Casimir inequalities for a spin-1 Heisenberg strip with three sites, two triangles and five squares per cell

Each cell n ∈ ℤ has spins aₙ, bₙ and cₙ of length 1 (ħ = 1), and

H = Σₙ [aₙ·bₙ + aₙ·cₙ + cₙ·bₙ₊₁ + aₙ·aₙ₊₁ + bₙ·bₙ₊₁ + bₙ·aₙ₊₁ + cₙ·cₙ₊₁].

Bound the ground-state energy per cell, e, in exact rationals by adding angular momenta.

Bounds are rounded outwards (lower ones down, upper ones up), but a fraction's decimal after ≈ is rounded to the nearest. The gap and percentages come from the printed bounds, and the one after “at most” is rounded up.

Averaged over n, let x = ⟨aₙ·bₙ⟩, y = ⟨aₙ·cₙ + cₙ·bₙ₊₁⟩/2, z = ⟨aₙ·aₙ₊₁ + bₙ·bₙ₊₁⟩/2, u = ⟨bₙ·aₙ₊₁⟩ and v = ⟨cₙ·cₙ₊₁⟩, so that e = x + 2y + 2z + u + v. A block here is two groups of spins, with one coupling inside each and one between them. The pairs in a group of total length A add up to [A(A + 1) − Σs(s + 1)]/2, and groups of lengths A ≥ B have a scalar product in [−B(A + 1), AB]. A block's lowest level, averaged over its images under the lattice's symmetries, is a linear inequality on the means, and a linear program combines these.

Single bonds give x ≥ −2, y ≥ −2, z ≥ −2, u ≥ −2 and v ≥ −2, so e ≥ −2 − 4 − 4 − 2 − 2 = −14.

Blocks of three spins:
- With a₁ + a₂ of length 0, 1 or 2, b₁·(a₁ + a₂) + 2 a₁·a₂ is at least 0 − 4 = −4, −2 − 2 = −4 or −3 + 2 = −1, so x + 2z + u ≥ −4 (the last optimum had −8).
- c₁·(a₁ + b₂) ≥ −1×(2 + 1), so y ≥ −3/2 (was −2).
- c₂·(c₁ + c₃) ≥ −1×(2 + 1), so v ≥ −3/2 (was −2).
Then e = (x + 2z + u) + 2y + v ≥ −4 − 3 − 3/2 = −17/2 = −8.5. An optimal point is x = −1, y = −3/2, z = −3/2, u = 0, v = −3/2.

Blocks of four spins:
- With b₁ + a₂ of length 0, 1 or 2, 2 (a₁ + b₂)·(b₁ + a₂) + 3 b₁·a₂ is at least 0 − 6 = −6, −6 − 3 = −9 or −12 + 3 = −9, so 4x + 4z + 3u ≥ −9 (was −10).
- With a₂ + b₂ of length 0, 1 or 2, 2 (b₁ + a₃)·(a₂ + b₂) + 3 a₂·b₂ is at least 0 − 6 = −6, −6 − 3 = −9 or −12 + 3 = −9, so 3x + 4z + 4u ≥ −9.
- a₂·(a₁ + c₂ + a₃) ≥ −1×(3 + 1), so y + 2z ≥ −4 (was −9/2).
- c₁·(a₁ + b₂ + c₂) ≥ −1×(3 + 1), so 2y + v ≥ −4 (was −9/2).
- c₂·(c₁ + a₂ + c₃) ≥ −1×(3 + 1), so y + 2v ≥ −4 (was −9/2).
Then e = (1/7)(4x + 4z + 3u) + (1/7)(3x + 4z + 4u) + (3/7)(y + 2z) + (5/7)(2y + v) + (1/7)(y + 2v) ≥ −9/7 − 9/7 − 12/7 − 20/7 − 4/7 = −54/7 ≈ −7.7143. An optimal point is x = −11/21, y = −4/3, z = −4/3, u = −11/21, v = −4/3.

Blocks of five spins:
- c₂·(c₁ + a₂ + b₃ + c₃) ≥ −1×(4 + 1), so y + v ≥ −5/2 (was −8/3).
Then e = (1/7)(4x + 4z + 3u) + (1/7)(3x + 4z + 4u) + (3/7)(y + 2z) + (3/7)(y + v) + (4/7)(2y + v) ≥ −9/7 − 9/7 − 12/7 − 15/14 − 16/7 = −107/14 ≈ −7.6429. An optimal point is x = −4/7, y = −3/2, z = −5/4, u = −4/7, v = −1. Such blocks of six gain nothing in x, y, z, u and v alone.

Bring in the uncoupled p = ⟨aₙ·bₙ₊₁⟩, q = ⟨bₙ·aₙ₊₂⟩ and r = ⟨aₙ·aₙ₊₂ + bₙ·bₙ₊₂⟩/2, which must cancel in the end:
- With a₁ + b₁ + b₂ + a₃ of length 0, 1, 2, 3 or 4, 3 a₂·(a₁ + b₁ + b₂ + a₃) + a₁·b₁ + a₁·b₂ + a₁·a₃ + b₁·b₂ + b₁·a₃ + b₂·a₃ is at least −4, −9, −10, −10 or −9, so 4x + 7z + 4u + p + q + r ≥ −10.
- With a₁ + b₁ of length 0, 1 or 2, −2 a₃·(a₁ + b₁) + a₁·b₁ is at least 0 − 2 = −2, −2 − 1 = −3 or −4 + 1 = −3, so x − 2q − 2r ≥ −3.
- With b₂ + a₃ of length 0, 1 or 2, −2 a₁·(b₂ + a₃) + b₂·a₃ is at least 0 − 2 = −2, −2 − 1 = −3 or −4 + 1 = −3, so u − 2p − 2r ≥ −3.
- a₁·b₂ ≤ 1×1, so p ≤ 1.
- b₁·a₃ ≤ 1×1, so q ≤ 1.
Then e = (4/17)(4x + 7z + 4u + p + q + r) + (1/17)(x − 2q − 2r) + (3/17)(y + 2z) + (3/17)(y + v) + (14/17)(2y + v) + (1/17)(u − 2p − 2r) − (2/17)p − (2/17)q ≥ −40/17 − 3/17 − 12/17 − 15/34 − 56/17 − 3/17 − 2/17 − 2/17 = −251/34 ≈ −7.3824. An optimal point is x = −15/34, y = −3/2, z = −5/4, u = −15/34, v = −1, p = 1, q = 1, r = 19/68.

All two-group blocks of up to six among seven consecutive spins (ordered a₁, b₁, c₁, a₂, …), with 12 unknowns, give e ≥ −6.7680 from 12 inequalities, a separate certificate that is not printed. The uncoupled p, q and r were picked with hindsight, by trying subsets of the means in this program's certificate.

From above, take products of blocks in which two groups at full length are coupled to their least total spin. The projection theorem gives the moments, and a bond between blocks has their product. Periods of 1, 2 and 3 cells were searched.
- Single spins, repeated every two cells: point a₁, b₂, c₂ up and b₁, c₁, a₂ down. Then x = −1, y = −1, z = −1, u = 1 and v = −1, so e ≤ −5.
- Pairs: nothing lower was found.
- Up to four spins, repeated every two cells: couple a₁ + b₂ + c₂ (spin 3) with a₂ to total spin 2, pointing up, so that, for example, ⟨a₁·a₂⟩ = −4/3, ⟨aᶻ₁⟩ = 8/9 and ⟨aᶻ₂⟩ = −2/3; point b₁, c₁ down. Then x = (−8/9 − 4/3)/2 = −10/9, y = (−3×8/9 − 4/3)/4 = −1, z = (−4/3 − 16/27 − 2×8/9)/4 = −25/27, u = (2/3 + 64/81)/2 = 59/81 and v = −8/9, so e ≤ −415/81 ≈ −5.1235.

Numerically, weighted clusters of 8 spins certify e ≥ −6.777 (0.3 s for the best cluster tried), and a matrix-product state of bond dimension 32 certifies e ≤ −6.316 (2 s). The gap between the rational bounds −6.7680 (from all two-group blocks) and −415/81 is 1.64, about 26% of |e| ≈ 6.316. By the numerical bounds, the rational lower bound's own error is at most 28% of that gap.

The matrix-product state has x = −1.0506, y = −1.2612, z = −1.1161, u = 0.5565, v = −1.0682, p = 0.9446, q = −0.2686 and r = 0.5837 (uncertified). Its excess over −251/34, which includes its own error, is the sum of each inequality's slack times its multiplier:

inequality | slack | multiplier | product
4x + 7z + 4u + p + q + r ≥ −10 | 1.4706 | 4/17 | 0.3460
x − 2q − 2r ≥ −3 | 1.3192 | 1/17 | 0.0776
y + 2z ≥ −4 | 0.5066 | 3/17 | 0.0894
y + v ≥ −5/2 | 0.1706 | 3/17 | 0.0301
2y + v ≥ −4 | 0.4094 | 14/17 | 0.3372
u − 2p − 2r ≥ −3 | 0.4999 | 1/17 | 0.0294
p ≤ 1 | 0.0554 | 2/17 | 0.0065
q ≤ 1 | 1.2686 | 2/17 | 0.1492

These products, from the rounded means, add up to 1.0654.

With coupling J on the v bonds, e = x + 2y + 2z + u + Jv. Leaving out the uncoupled pairs, the inequalities above give:

J | optimal x, y, z, u, v | e ≥
0 to 11/7 | −4/7, −3/2, −5/4, −4/7, −1 | −93/14 − J
11/7 to 4 | −3/7, −1, −3/2, −3/7, −3/2 | −41/7 − (3/2)J